The hyperfine ground state of a metal ion with 7 nuclei

A spin 3/2, S₁, has H = Σ A S₁·I (model values, MHz) with 1 × ¹⁴N (I = 1, A = 4), 4 × ¹⁴N (I = 1, A = 3), 1 × ¹⁹F (I = 1/2, A = −24) and 1 × ⁵¹V (I = 7/2, A = −30). Bound the lowest energy E₀.

Bounds are rounded outwards (lower ones down, upper ones up), term by term in the sums for δ. Errors come from the printed bounds.

E₀ is at least the sum of the minima of H's parts, and for spins a ≤ b a dot product lies between −a(b+1) and ab. Nucleus by nucleus, E₀ ≥ −4×1×(3/2 + 1) − 4×3×1×(3/2 + 1) − 24×(3/2)×(1/2) − 30×(3/2)×(7/2) = −215.5.

Call the groups' total spins S₂ to S₅. A star of bonds has no sign problem, so by Perron–Frobenius the ground state has each at its largest size, K = 1 for S₂, 4×1 = 4 for S₃, 1/2 for S₄ and 7/2 for S₅. Lieb–Mattis gives its total spin, S = |1 + 4 − 1/2 − 7/2 − 3/2| = 1/2. The collinear state gives E₀ ≤ −(3/2)×(4×1 + 3×4 + 24×1/2 + 30×7/2) = −199.5, and group by group E₀ ≥ −4×1×(3/2 + 1) − 3×(3/2)×(4 + 1) − 24×(3/2)×(1/2) − 30×(3/2)×(7/2) = −208.

Slice the couplings into nested layers, each with one coupling to a sum of spins S(…):
  S₁·S₂ ≥ −1×1×(3/2 + 1) = −2.5
  3 S₁·S(2,3) ≥ −3×(3/2)×(5 + 1) = −27
  −24 S₁·S₄ ≥ −24×(3/2)×(1/2) = −18
  −30 S₁·S₅ ≥ −30×(3/2)×(7/2) = −157.5
So E₀ ≥ −205.

The negative couplings give at least −175.5, and the positive ones can be treated better. Split S₁ into 3 spins 1/2, and minimize each alone. For spin 1/2 and A > 0 the ground state has every group up and the central spin down, mixed with single flip-flops. Its energy is −ΣAK/2 − δ, where the secular equation reads δ = Σ A²K/(2ΣAK + 2δ − A). Here 2ΣAK = 32 and A²K = 4²×1 = 16, 3²×4 = 36. The right side falls with δ, so upper and lower bounds alternate, starting from half the largest A:
  δ ≤ 2 gives δ ≥ 16/32 + 36/33 ≥ 0.5 + 1.09 = 1.59
  δ ≥ 1.59 gives δ ≤ 16/31.18 + 36/32.18 ≤ 0.514 + 1.119 = 1.633
  δ ≤ 1.633 gives δ ≥ 16/31.266 + 36/32.266 ≥ 0.5117 + 1.1157 = 1.6274
  δ ≥ 1.6274 gives δ ≤ 16/31.2548 + 36/32.2548 ≤ 0.512 + 1.1162 = 1.6282
So E₀ ≥ −175.5 − 3×(32/4 + 1.6282) = −204.3846.

From above, couple spins of sizes a and b to c (a ⊗ b → c), step by step. In a coupled state Sᵢ acts as gᵢS(X) (projection theorem), with g = 1 at first. Joining X to Y adds the energy G times the product S(X)·S(Y), where G = Σ A gᵢgⱼ over the bonds between them:
  Align S(1,4,5) to 11/2: g = 1/11 for spin 1/2, 3/11 for spin 3/2 and 7/11 for spin 7/2, inner bonds −24×0.75 − 30×5.25 = −175.5.
  Align S(2,3) to 5: g = 1/5 for spin 1 and 4/5 for spin 4.
  S(1,4,5) with S(2,3), 11/2 ⊗ 5 → 1/2: product (0.75 − 35.75 − 30)/2 = −32.5, G = 4×(1/5)×(3/11) + 3×(3/11)×(4/5) = 48/55, energy −312/11.
So E₀ ≤ −175.5 − 312/11 = −4485/22, with S = 1/2.

Diagonalizing 173 states certifies −203.905 ≤ E₀ ≤ −203.904 MHz. Measured from the upper end, and relative to the 4.404 that it gains below the collinear state, the errors are 263% for nuclei, 93% for groups, 25% for layers, 11% for δ and 0.92% for the coupled state. At total Sᶻ = 1/2, ⟨Sᶻ⟩ ≈ 0.576 for S₁, −0.333 for S₂, −1.333 for S₃, 0.200 for S₄ and 1.390 for S₅.